Anisotropic two-photon Rabi model with a Stark term: bounds on ⟨a†a⟩

A doublet (σz = ±1, σ₊ = σ₋† = |↑⟩⟨↓|) couples to an untruncated oscillator a. In units of a's quantum,
H = a†a + 0.5σz − 0.1σz a†a + 0.6(a²σ₊ + a†²σ₋) + 0.25(a†²σ₊ + a²σ₋).
Enclose ⟨a†a⟩ in the lowest of the states that H connects to |0,↑⟩ (no quanta).

Bounds are rounded outwards (lower ones down, upper ones up), and pivots are rounded down. Widths come from the printed numbers.

a²σ₋ annihilates |0,↑⟩, and a†²σ₋ and a†²σ₊ alternately generate |0,↑⟩, |2,↓⟩, |4,↑⟩, |6,↓⟩, |8,↑⟩, …. In this chain d(n) = ⟨n|H|n⟩ and β(n) = ⟨n−1|H|n⟩², counting sites from 0.
|4j,↑⟩: d(2j) = 4j + 0.5 − 0.1(4j) = 3.6j + 0.5, β(2j) = 0.0625(4j)(4j−1).
|4j+2,↓⟩: d(2j+1) = (4j+2) − 0.5 + 0.1(4j+2) = 4.4j + 1.7, β(2j+1) = 0.36(4j+2)(4j+1).
Thus d = 0.5, 1.7, 4.1, 6.1, 7.7, 10.5, 11.3, 14.9, … and β = 0, 0.72, 0.75, 10.8, 3.5, 32.4, 8.25, 65.52, ….

The lowest state is a trial state for H + εa†a, whose lowest level therefore obeys E(ε) ≤ E(0) + ε⟨a†a⟩. So E(0) is needed from above, and E(±ε) from below. The state ψ = (200, −124, 51, −32, 14, −9, 4, −2, 1, −1) has Σψ² = 59300 and Σdψ² = 20000 + 26139.2 + 10664.1 + 6246.4 + 1509.2 + 850.5 + 180.8 + 59.6 + 14.9 + 19.3 = 65684, and the links subtract 2(24800√0.72 + 6324√0.75 + 1632√10.8 + 448√3.5 + 126√32.4 + 36√8.25 + 8√65.52 + 2√15 + 1√110.16) ≥ 67250.5, so ⟨H⟩ ≤ (65684 − 67250.5)/59300 ≤ −0.0264. Its own value of a†a, (30752 + 10404 + 6144 + 1568 + 810 + 192 + 56 + 16 + 18)/59300 ≈ 0.842, is no bound.

For ε = 0.05, d(2j) = 3.8j + 0.5 and d(2j+1) = 4.6j + 1.8. For any weight q > 0, a link can lower the energy by at most qψ(n)² + (β/q)ψ(n−1)², by a completed square. So H ≥ diag R, with R(n) = d(n) − q(n) − β(n+1)/q(n+1) and q(0) = 0. The weights q(2j) = 0.2(4j) and q(2j+1) = 0.64(4j+2) give
R(2j) = 3.8j + 0.5 − 0.2(4j) − 0.5625(4j+1) = 0.75j − 0.0625,
R(2j+1) = 4.6j + 1.8 − 0.64(4j+2) − 0.3125(4j+3) = 0.79j − 0.4175.
Beyond site 10, R(n) ≥ R(11) = 3.5325 ≥ x = 0.0113, so there the pivots of H − x, eliminated inwards by p(n) = d(n) − x − β(n+1)/p(n+1), are at least q(n). From q(11) = 14.08, rounding down:
p(10): 19.4887 − 166.32/14.08 → 7.6762
p(9): 20.1887 − 23.75/7.6762 → 17.0947
p(8): 15.6887 − 110.16/17.0947 → 9.2445
p(7): 15.5887 − 15/9.2445 → 13.9661
p(6): 11.8887 − 65.52/13.9661 → 7.1973
p(5): 10.9887 − 8.25/7.1973 → 9.8424
p(4): 8.0887 − 32.4/9.8424 → 4.7968
p(3): 6.3887 − 3.5/4.7968 → 5.659
p(2): 4.2887 − 10.8/5.659 → 2.3802
p(1): 1.7887 − 0.75/2.3802 → 1.4736
p(0): 0.4887 − 0.72/1.4736 → 0.0001
All are positive, so E(0.05) ≥ 0.0113.

For ε = −0.05, d(2j) = 3.4j + 0.5 and d(2j+1) = 4.2j + 1.6. The same q gives R(2j) = 0.35j − 0.0625 and R(2j+1) = 0.39j − 0.6175. Beyond site 10, R(n) ≥ R(11) = 1.3325 ≥ x = −0.0755, and from q(11) = 14.08:
p(10): 17.5755 − 166.32/14.08 → 5.763
p(9): 18.4755 − 23.75/5.763 → 14.3543
p(8): 14.1755 − 110.16/14.3543 → 6.5011
p(7): 14.2755 − 15/6.5011 → 11.9681
p(6): 10.7755 − 65.52/11.9681 → 5.3009
p(5): 10.0755 − 8.25/5.3009 → 8.5191
p(4): 7.3755 − 32.4/8.5191 → 3.5722
p(3): 5.8755 − 3.5/3.5722 → 4.8957
p(2): 3.9755 − 10.8/4.8957 → 1.7694
p(1): 1.6755 − 0.75/1.7694 → 1.2516
p(0): 0.5755 − 0.72/1.2516 → 0.0002
So E(−0.05) ≥ −0.0755.

Hence ⟨a†a⟩ ≥ (0.0113 + 0.0264)/0.05 = 0.754 and ⟨a†a⟩ ≤ (−0.0264 + 0.0755)/0.05 = 0.982. With more digits in the energies, and ⟨a†a⟩ ≈ 0.846 as the scale:
last site kept | ε | lower | upper | width/⟨a†a⟩
5 | ±0.1 | 0.67 | 1.75 | 1.3
5 | ±0.01 | 0.25 | 1.65 | 1.7
5 | ±0.001 | −5.7 | 7.6 | 16
10 | ±0.1 | 0.69 | 1.23 | 0.64
10 | ±0.01 | 0.824 | 0.870 | 0.054
10 | ±0.001 | 0.825 | 0.868 | 0.051
19 | ±0.1 | 0.69 | 1.21 | 0.61
19 | ±0.01 | 0.826 | 0.867 | 0.048
19 | ±0.001 | 0.8437 | 0.8478 | 0.0048

The curvature −E″(0) ≈ 4.1 adds about 4.1|ε| to the width at small ε, while errors in the energies are divided by |ε|. From the row with last site 19 and ε = ±0.001, 0.8437 ≤ ⟨a†a⟩ ≤ 0.8478.